Six neutrons in the 0j15/2 shell with pairing and a quadrupole force: bounds on the ground state

Six neutrons occupy one j = 15/2 orbit, a finite basis of 16 states. In MeV,
H = −5 n₀ − 0.86 n₂ − 0.56 n₄ − 0.17 n₆ + 0.22 n₈ + 0.48 n₁₀ + 0.43 n₁₂ − 0.14 n₁₄,
where n_J counts the pairs of angular momentum J = 0, 2, …, 14. The pair energies are those of a quadrupole–quadrupole attraction, rounded, with a further 4 MeV of attraction for J = 0. Bound E, the lowest of the 338 levels with any total spin I.

After allowing for any numerical error, bounds are rounded outwards (lower ones down, upper ones up), and the certificate's collected terms down. Gaps and percentages come from the printed numbers.

⟨H⟩ depends only on the mean n_J ≥ 0, so minimizing it under any conditions that every state obeys bounds E from below. There are 6·5/2 = 15 pairs, so E ≥ 15·(−5) = −75. That minimum has n₀ = 15.

The square of the rank-k multipole operator (k = 1, …, 15) can't be negative. Recoupled into pairs, it is G_k = 6 + 2 Σ R_k(J) n_J ≥ 0, with R_k(J) = −16{15/2 15/2 J; 15/2 15/2 k} (a 6j symbol). With v particles unpaired (the seniority), the quasi-spin Casimir gives n₀ = (6 − v)(12 − v)/32. The levels divide into 1 with v = 0, 7 with v = 2, 78 with v = 4 and 252 with v = 6, so n₀ ≤ 9/4.

Of these 16 inequalities the minimum violates nine. Each step imposes the violated one that raises the bound most. Only the closest runners-up are named, and bounds come from the unrounded minima.
1. G₁₅ ≈ 6 − 2 n₀ − 1.3725 n₂ − 0.5635 n₄ − 0.1342 n₆ − 0.0175 n₈ − 0.0011 n₁₀ − 3×10⁻⁵ n₁₂ − 2×10⁻⁷ n₁₄ is −24 there. Imposing G₁₅ ≥ 0 gives E ≥ −16.68, at n₀ ≈ 3.00 and n₁₄ ≈ 12.00. In its place, n₀ ≤ 9/4 would give −22.22, G₃ (which was −24) would give −31.94 and G₁₃ (which was −24) would give −34.40.
2. Imposing n₀ ≤ 9/4 gives E ≥ −14.16, at n₀ = 9/4, n₄ ≈ 2.66 and n₁₄ ≈ 10.09. In its place, G₇ (which was −4.1) would give −14.18, G₅ (which was −11) would give −14.66 and G₃ (which was −6.8) would give −15.01.
3. G₅ = 6 − (25194 n₀ + 9386 n₂ − 8758 n₄ − 7462 n₆ + 6738 n₈ + 4914 n₁₀ − 9438 n₁₂ + 11154 n₁₄)/12597 is −5.58 there. Imposing G₅ ≥ 0 gives E ≥ −13.80, at n₀ = 9/4, n₄ ≈ 1.46, n₆ ≈ 5.07 and n₁₄ ≈ 6.23. In its place, G₃ (which was −5.4) would give −13.81.
4. G₇ ≈ 6 − 2 n₀ + 0.0706 n₂ + 0.7365 n₄ − 0.6279 n₆ + 0.0953 n₈ + 0.3192 n₁₀ − 0.4519 n₁₂ − 0.3395 n₁₄ is −2.72 there. Imposing G₇ ≥ 0 gives E ≥ −12.89, at n₀ ≈ 1.941, n₄ ≈ 3.003, n₆ ≈ 3.179 and n₁₄ ≈ 6.877. In its place, G₁₃ (which was −1.6) would give −13.27.
5. G₃ = 6 − (881790 n₀ + 642694 n₂ + 194470 n₄ − 236642 n₆ − 400722 n₈ − 164970 n₁₀ + 294294 n₁₂ + 248430 n₁₄)/440895 is −1.38 there. Imposing G₃ ≥ 0 gives E ≥ −12.73, at n₀ ≈ 2.00, n₄ ≈ 2.74, n₆ ≈ 3.28, n₈ ≈ 0.937 and n₁₄ ≈ 6.04. In its place, G₄ (which was −0.032) would give −12.89.
6. G₁ = 6 − (510 n₀ + 486 n₂ + 430 n₄ + 342 n₆ + 222 n₈ + 70 n₁₀ − 114 n₁₂ − 330 n₁₄)/255 is −0.0187 there. Imposing G₁ ≥ 0 gives E ≥ −12.72, at n₀ ≈ 2.00, n₄ ≈ 2.74, n₆ ≈ 3.28, n₈ ≈ 0.934 and n₁₄ ≈ 6.05.
Now all 16 hold, and G₁₅ and n₀ ≤ 9/4 are no longer tight. For a certificate, subtract the conditions with rounded multipliers, collect terms, and give all 15 pairs the lowest coefficient:
H ≥ H − 0.542 G₅ − 0.493 G₇ − 0.917 G₃ − 0.644 G₁
≥ −15.5760 + 0.1920 n₀ + 2.0731 n₂ + 0.1905 n₄ + 0.1900 n₆ + 0.1901 n₈ + 0.3677 n₁₀ + 0.5708 n₁₂ + 0.1905 n₁₄
≥ −15.5760 + 15·0.1900 ≥ −12.73. The unrounded certificate, which isn't printed, proves the stronger −12.72.
Leaving out one group at a time, the linear program falls to −21.91 without the odd-rank G_k, and can spare seniority or the even-rank G_k.

Trial states in this sector bound E from above. The one of seniority 0, with n_J ≈ 2.25, 0.54, 0.96, 1.39, 1.82, 2.25, 2.68, 3.11, gives E ≤ −10.28. The best vector in 338 determinants (20 ms), with n_J ≈ 2.18, 0.36, 1.44, 1.65, 1.74, 1.77, 2.22, 3.63, gives E ≤ −10.622. The best vector's excess of 2.108 MeV over −12.73 comes from the certificate's terms (multiplier times value in the unrounded state), led by 0.3808·2.22 for n₁₂ (40%), 1.8831·0.364 for n₂ (33%), 0.1777·1.77 for n₁₀ (15%), 0.542·0.175 for G₅ (4%) and 0.493·0.188 for G₇ (4%).

For O of the form a†a†a† (T1) or a†a†a (T2), the three-body terms of O†O + OO† ≥ 0 cancel, which leaves 40 matrix conditions on the n_J, of size ≤ 8. Step 6 violates 24, above all T2 at rank 9/2. That one implies −8 n₀ + 45 n₂ + 46 n₄ + 8 n₆ + 6 n₈ + 39 n₁₀ + 93 n₁₂ − 66 n₁₄ ≥ 0, where step 6 has −257, and this cut alone gives −11.93. With all 40, a minimum (uncertified) has n_J ≈ 2.16, 0.32, 1.59, 1.69, 1.75, 1.61, 2.11, 3.78.
conditions | E ≥ | gap | time
sum rules | −75.00 | 579% | <1 ms
linear program | −12.72 | 19% | 2 ms
+ T1 | −12.26 | 15% | 30 ms
+ T2 | −10.717 | 0.85% | 0.1 s
Gaps to the upper bound are shares of the 11.117 MeV of binding below 0.495, the mean energy of all states. So −10.717 ≤ E ≤ −10.622 MeV, with the lower bound from the T2 row, whose own certificate isn't printed.

Adding ⟨H⟩ ≤ −10.62 and extremizing each n_J encloses its mean in the true lowest state.
J | linear program | + T1, T2
0 | 1.44 to 2.25 | 2.06 to 2.23
2 | 0.00 to 1.12 | 0.24 to 0.41
4 | 1.02 to 4.44 | 1.27 to 1.92
6 | 0.47 to 4.46 | 1.42 to 1.99
8 | 0.00 to 3.90 | 1.28 to 2.19
10 | 0.00 to 3.69 | 1.15 to 2.16
12 | 0.00 to 3.37 | 1.84 to 2.42
14 | 3.21 to 6.79 | 3.47 to 4.05
An average state has n₀ = 1/8, so the lowest one has at least 16.4 times as many J = 0 pairs.